How small can Sn³¹⁺ be?

Sn³¹⁺ (potassium-like tin) has 19 electrons and a fixed nucleus, with H = Σᵢ(−½∇ᵢ² − 50/rᵢ) + W (continuum, nonrelativistic, atomic units), where W sums 1/rᵢⱼ over 171 pairs. What do bounds on energies prove about ⟨Σrᵢ⟩, ⟨Σrᵢ²⟩ and ⟨Σ1/rᵢ²⟩ in an exact ground state, of energy E?

Bounds are rounded outwards (lower ones down, upper ones up), as are the two percentages that pin ⟨Σ1/rᵢ²⟩. The gap and percentages come from the printed numbers.

The Hartree–Fock determinant [Ar] 3d ²D gives E ≤ −5335.9. So for an observable A and any number t, a lower bound L on H + tA gives, in the ground state, t⟨A⟩ ≥ L − E ≥ L + 5335.9. Smearing the 19 electrons to Gaussians of width s lowers their repulsion, and their difference from a screening charge (charges q shaped like exp(−r²/a²)) has a positive Coulomb energy. Dropping that square gives Onsager's inequality W ≥ Σᵢu(rᵢ) − D, with u(r) = maxₛ[Σq erf(r/√(a² + s²))/r − 1/(√(2π)s)] and D = ΣΣqq′/√(π(a² + a′²)). That leaves independent electrons, whose lowest levels we add up. At t = 0, (q, a) = (1.9, 0.031), (6.6, 0.091), (10.3, 0.27) gives D ≤ 891.84 (the unrounded sum of self-energies near 46.5, 191, 157 and cross terms near 147, 81.3, 269). At a few radii, with one term for each Gaussian and the smeared electron's self-energy last, adding the terms as rounded:

r | best s | u(r) | screened charge 50 − ru
0.02 | 0.022 | 52 + 78 + 43 − 18 = 155 | 46.9
0.05 | 0.031 | 33.9 + 71.0 + 42.3 − 12.9 = 134.3 | 43.3
0.1 | 0.048 | 18.7 + 54.8 + 40.6 − 8.3 = 105.8 | 39.4
0.2 | 0.086 | 9.5 + 32.2 + 35.1 − 4.6 = 72.2 | 35.6
0.5 | 0.21 | 3.80 + 13.17 + 19.80 − 1.90 = 34.87 | 32.6

Lower bounds on the filled levels of −½∇² − 50/r + u are 1s² −1102.44, 2s² −213.69, 2p⁶ −205.30, 3s² −78.43, 3p⁶ −75.14, 3d −69.58, so E ≥ −4541.34 − 891.84 ≥ −5433.2. That gap, 97.3 or 1.8% of the upper bound's size, gets divided by t, so t can't be small, while a large t distorts the atom.

The virial theorem puts the kinetic energy at T ≤ 5433.2. Hardy's inequality gives ⟨Σ1/rᵢ²⟩ ≤ 8T ≤ 43466. Filling oscillator shells, 2 × 1.5 + 6 × 2.5 + 11 × 3.5 = 56.5, gives ⟨Σrᵢ²⟩ ≥ 56.5²/2T ≥ 0.29. Filling hydrogenic ones gives ⟨Σ1/rᵢ⟩ ≤ 2√((2/2 + 8/8 + 9/18)T) ≤ 234, so ⟨Σrᵢ⟩ ≥ 19²/234 ≥ 1.54. Adding tA to the one-electron potential, and refitting the screening, gives, around the best t:

A | t | L | ⟨A⟩
Σ1/rᵢ² | −0.015 | −5635.4 | ≤ 19967
Σ1/rᵢ² | −0.03 | −5869.9 | ≤ 17800
Σ1/rᵢ² | −0.07 | −6763.9 | ≤ 20400
Σ1/rᵢ² | 0.02 | −5201.8 | ≥ 6705
Σ1/rᵢ² | 0.05 | −4913.7 | ≥ 8444
Σ1/rᵢ² | 0.1 | −4538.0 | ≥ 7979
Σrᵢ | 100 | −5081.6 | ≥ 2.54
Σrᵢ | 200 | −4760.3 | ≥ 2.87
Σrᵢ | 500 | −3946.1 | ≥ 2.77
Σrᵢ² | 200 | −5246.4 | ≥ 0.44
Σrᵢ² | 500 | −5043.0 | ≥ 0.58
Σrᵢ² | 1000 | −4783.3 | ≥ 0.55

With the term 500r², (q, a) = (1.8, 0.031), (7.4, 0.1), (9.8, 0.2) gives D ≤ 1059.60 and, per electron, the lower bounds 1s² −1090.05, 2s² −193.35, 2p⁶ −186.73, 3d⁹ −32.91, so H + tA ≥ −3983.37 − 1059.60 ≥ −5043.0. Hence ⟨Σrᵢ²⟩ ≥ (−5043.0 + 5335.9)/500 ≥ 0.58. Compared with t = 0, this filling has 8 more in 3d, with 2 fewer in 3s and 6 fewer in 3p.

With the term 200r, (q, a) = (1.8, 0.03), (6.8, 0.096), (10.2, 0.2) gives D ≤ 1035.32 and, per electron, the lower bounds 1s² −1085.46, 2s² −178.97, 2p⁶ −173.86, 3d⁹ −16.99, so H + tA ≥ −3724.93 − 1035.32 ≥ −4760.3. Hence ⟨Σrᵢ⟩ ≥ (−4760.3 + 5335.9)/200 ≥ 2.87.

The term −0.03/r² lowers the effective l of s states to √(¼ − 0.06) − ½ = −0.064. Then (q, a) = (1.9, 0.028), (6.8, 0.088), (10.3, 0.27) gives D ≤ 935.34 and, per electron, the lower bounds 1s² −1270.52, 2s² −229.47, 2p⁶ −208.10, 3s² −81.81, 3p⁶ −75.49, 3d −69.35, so H + tA ≥ −4934.49 − 935.34 ≥ −5869.9. Hence ⟨Σ1/rᵢ²⟩ ≤ (−5869.9 + 5335.9)/(−0.03) ≤ 17800.

For comparison, per electron in the determinant's (not canonical) orbitals:

subshell | ⟨1/r²⟩ | ⟨r⟩ | ⟨r²⟩
1s | 4912 | 0.0304 | 0.00124
2s | 530 | 0.130 | 0.0198
2p | 176 | 0.111 | 0.0149
3s | 125 | 0.322 | 0.118
3p | 41.1 | 0.309 | 0.110
3d | 23.2 | 0.272 | 0.0854
sum over all 19 | 12460 | 3.76 | 1.11

So ⟨Σ1/rᵢ²⟩, of which 1s supplies 79%, is pinned between 67% and 143% of the determinant's value. The bound on ⟨Σrᵢ⟩ reaches 76% (from T alone, 41%), and that on ⟨Σrᵢ²⟩, of which 3p supplies 59%, reaches 52% (from T alone, 26%). Neither gets an upper bound, since for t < 0 the energy is unbounded below.